The Hartree–Fock weight in catechol, from energy moments

Catechol, C₆H₆O₂, has the SMILES Oc1ccccc1O, whose order numbers its heavy atoms. It is held planar, with these (y, z) in Å: O1 (−1.27, −1.96), C2 (−0.63, −0.74), C3 (−1.28, 0.49), C4 (−0.52, 1.67), C5 (0.87, 1.60), C6 (1.52, 0.36), C7 (0.77, −0.81), O8 (1.40, −2.02), H on O1 (−2.23, −1.83), H on O8 (0.71, −2.71). The other hydrogens lie on the outer bisectors, with C–H = 1.09 Å. Ĥ is the Coulomb Hamiltonian of 10 π electrons (48 more are frozen) in 8 orbitals: π₁² π₂² π₃² π₄² π₅² of Hartree–Fock (RHF) in cc-pVDZ, and the 3 virtual π combinations closest to the STO-3G space. Its rounded integrals define a finite-basis problem, not the continuum one. Energies are in mEh, with totals counted from E(RHF) = −380.451 Eh. The Fock levels are π₁ −613 (41% on O1), π₂ −555 (51% on O8), π₃ −472 (23% on C4), π₄ −333, π₅ −303 (24% on C4), π₆ 236, π₇ 248 and π₈ 466. Percentages are uncertified weights of orbitals on atoms and, below, of vectors in excitations i → a of the RHF determinant (only the largest are listed).

ψ is the lowest of 1176 ¹A′ states (in Cs), with energy E₀. Bound w = |⟨Φ|ψ⟩|², for the RHF determinant Φ, from its Lanczos coefficients a_k (diagonal) and b_k, which encode its energy moments, and a sharp floor under the second level. Bounds are rounded outwards. Widths are taken from the printed bounds; other table entries, intermediate steps and diagnostics use unrounded values.

As exceptions, (V/D)², the share of the variance and the share of the slack come from the printed numbers.

The second ¹A′ level (45% π₅ → π₆), rounded down, is β = 173. A verified Cholesky factorization of Ĥ − β plus a rank-one term proves that only ψ lies below it (this step needs the whole matrix, and is not timed below). So w is Φ's whole weight below 173. These are the heaviest excitations in ψ, each with the norm V and mean energy D of its part of ĤΦ, and the first-order weight (V/D)² (all uncertified):
excitation | coupling V | energy D | (V/D)² | weight in ψ
π₄ π₅ → π₆ π₇ | 93 | 749 | 0.015 | 0.021
π₄² → π₆² | 77 | 662 | 0.014 | 0.015
π₅² → π₇² | 72 | 643 | 0.013 | 0.014
π₃ π₄ → π₆ π₈ | 71 | 1177 | 0.0036 | 0.0083
π₃ π₅ → π₇ π₈ | 64 | 1161 | 0.0030 | 0.0073

Their V² make up 55% of the variance, b₁² = 229.15². With a₁ = 0, Cantelli's inequality gives w ≥ 173²/(173² + 229.15²) ≈ 0.363. Next, a₂ = 884.72, so the Ritz values are 442.36 ∓ √(442.36² + 229.15²) = −55.83 and 940.55. As E₀ is below the first, averaging (Ĥ − 940.55)² in Φ gives w ≤ (229.15² + 940.55²)/996.38² ≈ 0.944 (Gauss). For the other side, the pivots of the Lanczos matrix minus β start from d₁ = −173, with d₂ = 884.72 − 173 + 229.15²/173 = 1015.2. Closing the chain with a* = β + b₂²/d₂ = 173 + 419.71²/1015.2 = 346.5 makes β an eigenvalue, with the levels −91.5, 173 and 1149.7 (Gauss–Radau) and the lowest eigenvector (1, −0.3992, 0.3825). No spectrum with these moments has less weight below β (Chebyshev–Markov–Stieltjes), so w ≥ 1/(1 + 0.3992² + 0.3825²) ≈ 0.765.

Repeating this for 8 steps (6 ms to find a_k and b_k), the lowest levels also enclose E₀ (Lehmann, Ritz). The last column uses the uncertified w = 0.91039:
k | a_k | b_k | d_k | a* | E₀ ≥ | E₀ ≤ | w ≥ | w ≤ | width/(1 − w)
1 | 0 | 229 | −173 | −131 | −303.6 | 0 | 0.363 | 1 | 7.1
2 | 885 | 420 | 1015 | 347 | −91.5 | −55.8 | 0.765 | 0.944 | 2.0
3 | 1316 | 661 | 969 | 624 | −72.4 | −63.9 | 0.863 | 0.922 | 0.66
4 | 1826 | 750 | 1202 | 640 | −67.9 | −65.8 | 0.896 | 0.914 | 0.20
5 | 2072 | 891 | 1432 | 728 | −66.74 | −66.23 | 0.9061 | 0.9111 | 0.056
6 | 2744 | 992 | 2017 | 661 | −66.405 | −66.306 | 0.9094 | 0.9106 | 0.013
7 | 2777 | 1396 | 2116 | 1094 | −66.348 | −66.319 | 0.91012 | 0.91047 | 0.0039
8 | 2984 | 1316 | 1890 | 1089 | −66.3326 | −66.3235 | 0.91031 | 0.91043 | 0.0013

At k = 3, 80% of the slack is in the lower bound, whose spectrum puts 0.083 at 173. The true second level has 2.9×10⁻⁶, and the heaviest excited levels have 0.0058 at 459 (40% π₃ → π₆), 0.043 at 477 (22% π₄ π₅ → π₆ π₇) and 0.0050 at 819 (19% π₄² → π₇²), uncertified. Lowering β to 53 or −18 would leave w ≥ 0.749 or 0.384. Knowing E₀ = −66.33 would give Eckart's w ≥ 173/239.33 ≈ 0.722, and Gordon's w ≤ 1/(1 + (66.33/229.15)²) ≈ 0.923, and then [0.884, 0.913] at k = 2, [0.9042, 0.9108] at k = 3 and [0.9090, 0.9105] at k = 4.

Varying C7–O8 (moving its two sides rigidly), with new orbitals each time:
C7–O8 | b₁ | a₂ | b₂ | β | w ≥ (Cantelli) | w at k = 2 | w later | heaviest excitation
1.20 Å | 230 | 921 | 443 | 177 | 0.372 | [0.767, 0.948] | [0.9133, 0.9149] at k = 6 | 1.9% π₄ π₅ → π₆ π₇
1.36 Å | 229 | 885 | 420 | 173 | 0.363 | [0.765, 0.944] | [0.9061, 0.9111] at k = 5 | 2.1% π₄ π₅ → π₆ π₇
1.50 Å | 229 | 872 | 411 | 172 | 0.361 | [0.766, 0.943] | [0.9048, 0.9094] at k = 5 | 2.0% π₄ π₅ → π₆ π₇
1.60 Å | 229 | 867 | 408 | 171 | 0.358 | [0.765, 0.943] | [0.9044, 0.9087] at k = 5 | 1.9% π₄ π₅ → π₆ π₇